Building a superpotential for the Cornell potential for charmonium, one function at a time

In the continuum in three dimensions, H = −0.625∇² + V(r), in GeV and GeV⁻¹, for two quarks of mass 1.6, with V(r) = −0.6/r + 0.15r. Bound the lowest level E with ℓ = 2 and with ℓ = 4 by factorizing H. Errors are relative to the kinetic energy.

Bounds are rounded outwards (lower ones down, upper ones up). Errors come from the printed numbers, unless stated otherwise; those marked "under" are worst cases, rounded up.

For ℓ = 2 and any φ(r), let A = d/dr − 3/r + φ. On reduced radial functions H = 0.625A†A + L, where L = V + 0.625(φ′ + 6φ/r − φ²), so E ≥ inf L (Barta), as A†A ≥ 0. If the solution of Au = 0 has a finite norm and energy, it gives the upper bound ⟨L⟩. Maximizing inf L is a convex problem. Of 32 candidate terms, each step adds the one that does best and can be rounded and proved in interval arithmetic, with near ties going to the shorter formula. A few of the others, picked by rank, are compared with it, using unrounded and uncertified optima. The tables give each step's bounds, L at a few radii, and the time to round and prove the lower bound. Errors are measured from the middle of the node count's interval.

1. Alone, √(1 + r) leaves an error of 6.6%. Using a constant instead would make it 2.9 times as large, and using 1/(10 + r) instead would make it 4.3 times as large. With φ = 0.35√(1 + r), L = −0.6/r − 0.0765625 + 0.0734375r + 1.3125√(1 + r)/r + 0.109375/√(1 + r) ≥ 0.849, tightest at r ≈ 4.1. Here u = r³ exp(−7(1 + r)^(3/2)/30).
2. Adding r/√(100 + r²) removes 97% of the error. That gain would be 96% as large with r/(4 + r²), 74% with √(10 + r) and under 1% with 1/r. With φ = 0.184√(1 + r) + 0.9443r/√(100 + r²), L = −0.6/r − 0.02116 + 0.12884r + 0.69√(1 + r)/r + 0.0575/√(1 + r) − 0.217189r√(1 + r)/√(100 + r²) + 4.1313125/√(100 + r²) − 0.55731405625r²/(100 + r²) − 0.5901875r²/(100 + r²)^(3/2) ≥ 0.87411, tightest at r ≈ 2.5 and 4.9. Here u = r³ exp(−46(1 + r)^(3/2)/375 − 0.9443√(100 + r²)).
3. Adding r e^(−0.01r²) removes 38% of the error. That gain would be 76% as large with r/(100 + r²), 33% with 1/(10 + r) and under 1% with 1/r. With φ = 0.19√(1 + r) + 1.02r/√(100 + r²) − 0.01183r e^(−0.01r²), φ′ = 0.095/√(1 + r) + 102/(100 + r²)^(3/2) + 0.0002366(r² − 50)e^(−0.01r²) and L ≥ 0.87445, tightest at r ≈ 2.9 and 5.4.
4. Adding r e^(−0.1r) removes 94% of the error. That gain would be 99% as large with r/(1 + r²). With φ = 0.163√(1 + r) + 1.011r/√(100 + r²) − 0.0467r e^(−0.01r²) + 0.068019r e^(−0.1r), φ′ = 0.0815/√(1 + r) + 101.1/(100 + r²)^(3/2) + 0.000934(r² − 50)e^(−0.01r²) + 0.0068019(10 − r)e^(−0.1r) and L ≥ 0.87498, tightest at r ≈ 2.5, 4.7 and 8.1.
5. Adding r e^(−0.04r²) removes 64% of the error. That gain would be 99% as large with r/√(4 + r²). With φ = 0.16√(1 + r) + 0.967r/√(100 + r²) − 0.0491r e^(−0.01r²) + 0.081207r e^(−0.1r) − 0.001974r e^(−0.04r²), φ′ = 0.08/√(1 + r) + 96.7/(100 + r²)^(3/2) + 0.000982(r² − 50)e^(−0.01r²) + 0.0081207(10 − r)e^(−0.1r) + 0.00007896(2r² − 25)e^(−0.04r²) and L ≥ 0.875002, tightest at r ≈ 2.6 and 4.3.

A validated node count gives 0.875014268 < E < 0.875014270, with a kinetic energy near 0.396.
step | lower | error | upper | error | L(2) | L(2.9) | L(4.1) | L(5.6) | L(8) | time
1 | 0.849 | 6.6% | 0.8768 | 0.45% | 0.970 | 0.879 | 0.850 | 0.872 | 0.965 | 20 ms
2 | 0.87411 | 0.23% | 0.875032 | 0.0045% | 0.87495 | 0.87426 | 0.87439 | 0.87462 | 0.8926 | 80 ms
3 | 0.87445 | 0.14% | 0.8750176 | 0.00084% | 0.87707 | 0.87446 | 0.87475 | 0.87448 | 0.88165 | 0.1 s
4 | 0.87498 | 0.0087% | 0.875014280 | 2.8×10⁻⁶% | 0.875076 | 0.874997 | 0.874992 | 0.875011 | 0.874982 | 0.2 s
5 | 0.875002 | 0.0031% | 0.8750142787 | 2.4×10⁻⁶% | 0.875042 | 0.875004 | 0.875003 | 0.875011 | 0.875137 | 0.3 s

Refitting without one term multiplies the final unrounded error by ∞ (√(1 + r)), 110 (r/√(100 + r²)), 42 (r e^(−0.01r²)), 16 (r e^(−0.1r)) and 2.9 (r e^(−0.04r²)). At step 5 the dual optimum (uncertified), the lowest-energy distribution that these terms can't rule out, puts probabilities 0.260, 0.616 and 0.124 at r ≈ 2.53, 4.44 and 6.82. Its ⟨r⟩ ≈ 4.24 and ⟨V⟩ ≈ 0.480 compare with the true 4.24 and 0.479.

For ℓ = 4, L = V + 0.625(φ′ + 10φ/r − φ²).

1. Alone, √(2 + r) leaves an error of 5.7%. Using a constant instead would make it 2.3 times as large, and using 1/(20 + r) instead would make it 3.0 times as large. With φ = 0.32√(2 + r), L = −0.6/r − 0.128 + 0.086r + 2√(2 + r)/r + 0.1/√(2 + r) ≥ 1.266, tightest at r ≈ 5.9. Here u = r⁵ exp(−16(2 + r)^(3/2)/75).
2. Adding 1/(20 + r) removes 99% of the error. That gain would be 98% as large with e^(−0.1r). With φ = 0.4706√(2 + r) − 11.389/(20 + r), L = −0.6/r − 0.27683045 + 0.011584775r + 2.94125√(2 + r)/r + 0.1470625/√(2 + r) + 6.69957925√(2 + r)/(20 + r) − 71.18125/(r(20 + r)) − 73.950200625/(20 + r)² ≥ 1.29427, tightest at r ≈ 5.3 and 14. Here u = r⁵ (20 + r)^(11.389) exp(−2353(2 + r)^(3/2)/7500).
3. Adding r/(4 + r²) removes 95% of the error. That gain would be 87% as large with r e^(−0.5r). With φ = 0.46905√(2 + r) − 11.106/(20 + r) − 0.04329r/(4 + r²), φ′ = 0.234525/√(2 + r) + 11.106/(20 + r)² + 0.04329(2 + r)(r − 2)/(4 + r²)² and L ≥ 1.2944319, tightest at r ≈ 4.6 and 7.2.

A validated node count gives 1.294439548 < E < 1.294439549, with a kinetic energy near 0.502.
step | lower | error | upper | error | L(3) | L(4.5) | L(5.9) | L(7.4) | L(10) | time
1 | 1.266 | 5.7% | 1.2975 | 0.61% | 1.465 | 1.298 | 1.266 | 1.289 | 1.394 | 20 ms
2 | 1.29427 | 0.034% | 1.294439630 | 0.000016% | 1.29590 | 1.29437 | 1.29432 | 1.29448 | 1.29451 | 80 ms
3 | 1.2944319 | 0.0015% | 1.2944395507 | under 6×10⁻⁷% | 1.294553 | 1.2944323 | 1.2944332 | 1.2944321 | 1.2945087 | 0.2 s

At step 3 the dual optimum (uncertified), the lowest-energy distribution that these terms can't rule out, puts probabilities 0.45 and 0.55 at r ≈ 4.45 and 7.26. Its ⟨r⟩ ≈ 6.00 and ⟨V⟩ ≈ 0.793 compare with the true 5.99 and 0.792.

These factorizations alone put the excitation energy between 0.419417 and 0.419438.